Weighted clusters for the spin-1/2 XXZ model in a field on the bilayer trellis lattice, J = (1, 1, 1, 1), Δ = 0.5, h = 1.5

Spins 1/2 sit on the infinite bilayer trellis lattice. Its 2D cell has four sites (A1 to A4), and A1(1,0) is A1 shifted by (1,0) cells. Each cell's twelve bonds form four symmetry classes:
class 1, J₁ = 1: A1–A1(1,0), A2–A2(1,0), A3–A3(1,0), A4–A4(1,0) (in a layer, making chains)
class 2, J₂ = 1: A1–A2, A1–A2(1,0), A3–A4, A3–A4(−1,0) (in a layer, making chains)
class 3, J₃ = 1: A1–A2(0,1), A3–A4(0,−1) (in a layer, making dimers)
class 4, J₄ = 1: A1–A4, A2–A3 (rungs, making dimers)
H = Σ J (SˣᵢSˣⱼ + SʸᵢSʸⱼ + Δ SᶻᵢSᶻⱼ) − h Σ Sᶻᵢ counts each bond once, with Δ = 0.5, h = 1.5 and ħ = 1. Bound the ground-state energy per site, e.

Bounds are rounded outwards (lower ones down, upper ones up). Gaps and percentages come from the printed numbers.

Let t₁, t₂, t₃, t₄ be the means of ⟨SˣSˣ + SʸSʸ⟩ over each class, z₁, z₂, z₃, z₄ those of ⟨SᶻSᶻ⟩ over each class and m that of ⟨Sᶻ⟩ over the sites. Then e = t₁ + t₂ + 0.5 t₃ + 0.5 t₄ + 0.5 z₁ + 0.5 z₂ + 0.25 z₃ + 0.25 z₄ − 1.5 m. Let each bond take the field 0.25 |J| from each end. One bond splits by its total Sᶻ, with levels −0.625, 0.375, −0.125, 0.375. Term by term, e ≥ −3 × 0.625 = −1.8750.

Any state bounds e from above. These repeat a unit along the given cell vectors, perhaps with commuting or disjoint gates on top, so that interval arithmetic can evaluate them on the infinite lattice.
optimized unit | repeated by | e ≤
20 unentangled spins | (3,−1) (2,1) | −0.6849
20 spins with 60 commuting gates exp(−iθSᶻSᶻ), one a bond, in local axes | (3,−1) (2,1) | −0.7380
one 12-site and one 8-site cluster | (3,−1) (2,1) | −0.7197
one 12-site and one 8-site cluster joined by five 4-site gates | (3,−1) (2,1) | −0.7424

For Anderson's cluster bound, spread one cell's total couplings, 4 for t₁, 4 for t₂, 2 for t₃, 2 for t₄, 2 for z₁, 2 for z₂, 1 for z₃, 1 for z₄ and −6 for m, over the matching terms in a cluster, to make an operator W. Averaged over its symmetry copies, ⟨W⟩ = 4e in the ground state, so e ≥ λ/4 for its lowest eigenvalue λ. The weights can be tuned, and other terms added with weights that cancel over equivalent places, since neither changes that average. These are five of 38 clusters tried with tuned weights, each the best trade-off of bound and simplicity in its size range, except IV, picked as a weaker contrast:
I, A1 with its six neighbours: A1, A2(0,1), A4, A2, A2(1,0), A1(1,0), A1(−1,0)
II, A1 with its six neighbours and two further sites: A1, A2(0,1), A4, A2, A2(1,0), A1(1,0), A1(−1,0), A2(1,1), A2(−1,1)
III, a square with six of its 14 neighbours and two further sites: A1, A4, A4(1,0), A1(1,0), A2(1,0), A3(1,0), A1(1,−1), A4(1,−1), A2, A3, A2(2,0), A3(2,0)
IV, a square with eight of its 16 neighbours: A1, A4, A3(0,1), A2(0,1), A2, A3, A1(0,1), A2(1,0), A3(1,0), A4(0,1), A1(−1,1), A4(−1,1)
V, A1 with its six neighbours and seven further sites: A1, A2(0,1), A4, A3(0,1), A2, A2(1,0), A1(1,0), A1(−1,0), A2(1,1), A2(−1,1), A1(0,1), A1(−1,1), A4(1,0), A4(−1,0)

The table has certified lower bounds on e, with the number of free weights in brackets. The gap is from a row's best bound to the best trial state's energy, relative to that energy's magnitude, 0.7424.
cluster | sites | bonds by class | equal weights | tuned weights | added pair terms | added three-site terms | gap | seconds
I | 7 | 3+4+1+1 | −1.0812 | −0.8333 (8) | none free | −0.8310 (16) | 12% | 0.3
II | 9 | 5+4+3+1 | −0.9754 | −0.8270 (13) | −0.8166 (19) | −0.8129 (62) | 9.5% | 2
III | 12 | 6+8+2+6 | −0.9288 | −0.8043 (13) | −0.8020 (17) | −0.7979 (81) | 7.5% | 20
IV | 12 | 4+8+2+6 | −0.9732 | −0.9732 (3) | none free | −0.9732 (7) | 31% | 2
V | 14 | 8+8+4+4 | −0.8817 | −0.7949 (30) | −0.7880 (68) | not run | 6.1% | 43
On V, tuned weights close 62% of the gap from −0.8817 and added pair terms 5.0%. The 9 sites of II beat the 12 of IV by 0.1603.

Number the sites of I from 1 to 7. Each row's terms share its weight evenly.
for | terms | equal weight | mean in a ground state of that W | tuned weight
t₁ | 1–6, 1–7 | 8/3 | −0.149 | 3.837
t₁ | 4–5 | 4/3 | −0.440 | 0.163
t₂ | 1–4, 1–5 | 2 | −0.013 | 2.328
t₂ | 4–7, 5–6 | 2 | −0.150 | 1.672
t₃ | 1–2 | 2 | −0.289 | 2
t₄ | 1–3 | 2 | −0.289 | 2
z₁ | 1–6, 1–7 | 4/3 | −0.094 | 1.982
z₁ | 4–5 | 2/3 | −0.194 | 0.018
z₂ | 1–4, 1–5 | 1 | −0.011 | 1.897
z₂ | 4–7, 5–6 | 1 | −0.009 | 0.103
z₃ | 1–2 | 1 | −0.148 | 1
z₄ | 1–3 | 1 | −0.148 | 1
m | 1 | −6/7 | −0.171 | −3.352
m | 2 | −6/7 | 0.376 | −0.549
m | 3 | −6/7 | 0.376 | −0.549
m | 4, 5 | −12/7 | 0.056 | −0.566
m | 6, 7 | −12/7 | 0.404 | −0.984
Equal weights let m be −0.171 on site 1 but 0.404 on the equivalent site 6. Tuning gives these two terms the weights −3.4 and −0.49, and both means become 0.166 in a mixture of the tuned W's lowest states. For total Sᶻ = 1/2, 3/2, 5/2, 7/2, W's lowest levels are −3.3330, −3.3330, −3.3330, −1.5000, and no other sector goes below the least of them. With these rounded weights, interval Cholesky factorization proves W ≥ −3.3331, so e ≥ −0.8333.

The best lower bound is the table's entry for V with added pair terms, whose certificate isn't printed. So −0.7880 ≤ e ≤ −0.7424, which is 0.0575 to 0.1031 below the unentangled state's −0.6849. Diagonalizing 16 sites with periods (3,−1) (1,1) gives an uncertified −0.7521.
uncertified mean | optimum of cluster V | best trial state | difference × coefficient in e
t₁ | −0.2202 | −0.1808 | 0.0394
t₂ | −0.0551 | −0.0653 | −0.0102
t₃ | −0.2359 | −0.2338 | 0.0011
t₄ | −0.2449 | −0.2386 | 0.0032
z₁ | −0.0176 | 0.0026 | 0.0101
z₂ | 0.0074 | 0.0171 | 0.0049
z₃ | −0.0185 | −0.0076 | 0.0027
z₄ | −0.0225 | −0.0090 | 0.0034
m | 0.1713 | 0.1772 | −0.0089
The last column adds up to 0.0457, which differs from cluster V's gap of 0.0456 owing to rounding.

Retuning cluster III, without added terms, at other values of h gives these bounds, beside some of its uncertified means:
h | e ≥ | m
0 | −0.6851 | 0.00
0.5 | −0.6949 | 0.05
1 | −0.7359 | 0.12
2 | −0.9042 | 0.24
2.5 | −1.0299 | 0.27
3.5 | −1.3855 | 0.42
Used as a trial state at another h, the original ground state has energy e + (−m)(h − 1.5), which can't be below that row's bound. Since e ≤ −0.7424, h = 2.5 gives m ≤ (−1.0299 + 0.7424)/(−1) ≤ 0.288 and h = 0.5 gives m ≥ (−0.6949 + 0.7424)/1 ≥ 0.047.